Stark shift of 2-methyl-1,2,3-triazole at 30 kV/cm

Treat 2-methyl-1,2,3-triazole (SMILES Cn1nccn1) as a rigid rotor with principal axes a, b and c, ignoring nuclear spin and any torsion or inversion (whose tunnelling can average away a component of a real dipole). Its calculated dipole (B3LYP/def2-SVPD) is 0.44 D along the a axis and 0.03 D along the c axis. With no angular momentum about the field, a state is a function of the field's direction n = (x, y, z) in the frame (a, b, c). In GHz, with its rounded rotational constants, a coupling of 0.5034 per D·kV/cm and L = −i n×∇ on the unit sphere,

H = 9.28 L_x² + 3.89 L_y² + 2.79 L_z² − 6.65x − 0.45z.

Bound its lowest eigenvalue E, and how well 30 kV/cm orients the dipole. All claims are about this model, not about experiment.

Bounds, including derived ones and any figure marked "at least", are rounded outwards (lower ones down, upper ones up), and the field term's minimum is rounded down. Gaps and percentages come from the printed bounds.

The field term alone gives E ≥ −6.66521. To use the kinetic energy, take Barta's bound E ≥ min Hψ/ψ with ψ = exp(k·n). The linear part of this local energy is (6.68k_x − 6.65)x + (13.17k_z − 0.45)z, when k_y = 0, and the rest is −9.28(n×k)_x² − 3.89(n×k)_y² − 2.79(n×k)_z². Cancelling the linear part, with k ≈ (0.996, 0, 0.0342), proves E ≥ −3.86. The better choice k = (0.7, 0, 0.028) has

Hψ/ψ ≈ −1.974x − 0.0812z − 0.003x² + 0.1525xz − 1.3744y² − 1.9061z².

Add 1.911(x² + y² + z² − 1), which is zero, and complete the squares:

1.908(x + 0.03996z − 0.5173)² + 0.5366y² + 0.001853(z − 0.6358)² − 2.4223.

Done in exact fractions, this gives E ≥ −2.423.

From above, k = (0.84, 0, 0.03) has |⟨n⟩| = coth 2|k| − 1/(2|k|) = 0.476952, with |k| = 0.840536, and energy (0.476952/0.840536)(3.34·0.84² + 6.585·0.03² − 6.65·0.84 − 0.45·0.03). Hence E ≤ −1.836.

For a convergent ladder, keep the spherical harmonics up to J, and within the rest replace the field term by its minimum, about −6.66521. That lowers H and leaves only shell J + 1 coupled; higher shells lie above 2.79(J + 2)(J + 3) − 6.66521. At J = 0 the coupled levels solve E = −6.65²/[3(0.015 − E)] − 0.45²/[3(6.505 − E)], the rest of shell 1 lies at 5.405, and the bound is the least of all these.

J | lower | Ritz (upper) | gap/|E| | time
0 | −3.9 | 0 | 211% | 4 ms
1 | −1.90 | −1.75 | 8.1% | 4 ms
2 | −1.8516 | −1.8500 | 0.086% | 4 ms
3 | −1.8513218 | −1.8513158 | 0.00032% | 5 ms
4 | −1.8513212 | −1.8513211 | 5.4×10⁻⁶% | 5 ms

So the exponentials miss E by 31% from below and 0.83% from above, and the ladder passes them at J = 1 and J = 2. Second-order perturbation theory, −(6.65²/6.68 + 0.45²/13.17)/3 = −2.212, is too low by at least 0.36. Harmonic libration about the field, with quanta 6.131 and 7.201, gives half their sum less 6.66521, or 0.001, too high by at least 1.8. Taken alone, the dipole along a gives [−1.8474, −1.8473] and the dipole along c gives [−0.0051239, −0.0051238]; their sum is too low by at least 0.0011.

E is concave in the field, and its slope against the relative field is −√(6.65² + 0.45²)⟨cos⟩, for the angle between dipole and field. At 29.7 and 30.3 kV/cm it is at least −1.81941 and −1.88341, against at most −1.85132 midway. So (−1.81941 + 1.85132)/0.01 ≤ √(6.65² + 0.45²)⟨cos⟩ ≤ (−1.85132 + 1.88341)/0.01, and for 2-methyl-1,2,3-triazole ⟨cos⟩ lies in [0.4787, 0.4815]. The last Ritz state has ⟨n⟩ = (0.48, 0, 0.018), uncertified, for a dipole along (0.998, 0, 0.068). The next eigenvalue of this H, 6.68 above E without a field, lies in [7.622321, 7.622323] by the last row's matrices, which is 9.47364 to 9.47365 above it.

Gaps and ratios use the printed bounds unless stated. Intermediate decimals and uncertified values are each rounded from full precision. The comparisons with E use the table's best bounds, which are tighter than the worked exponentials'.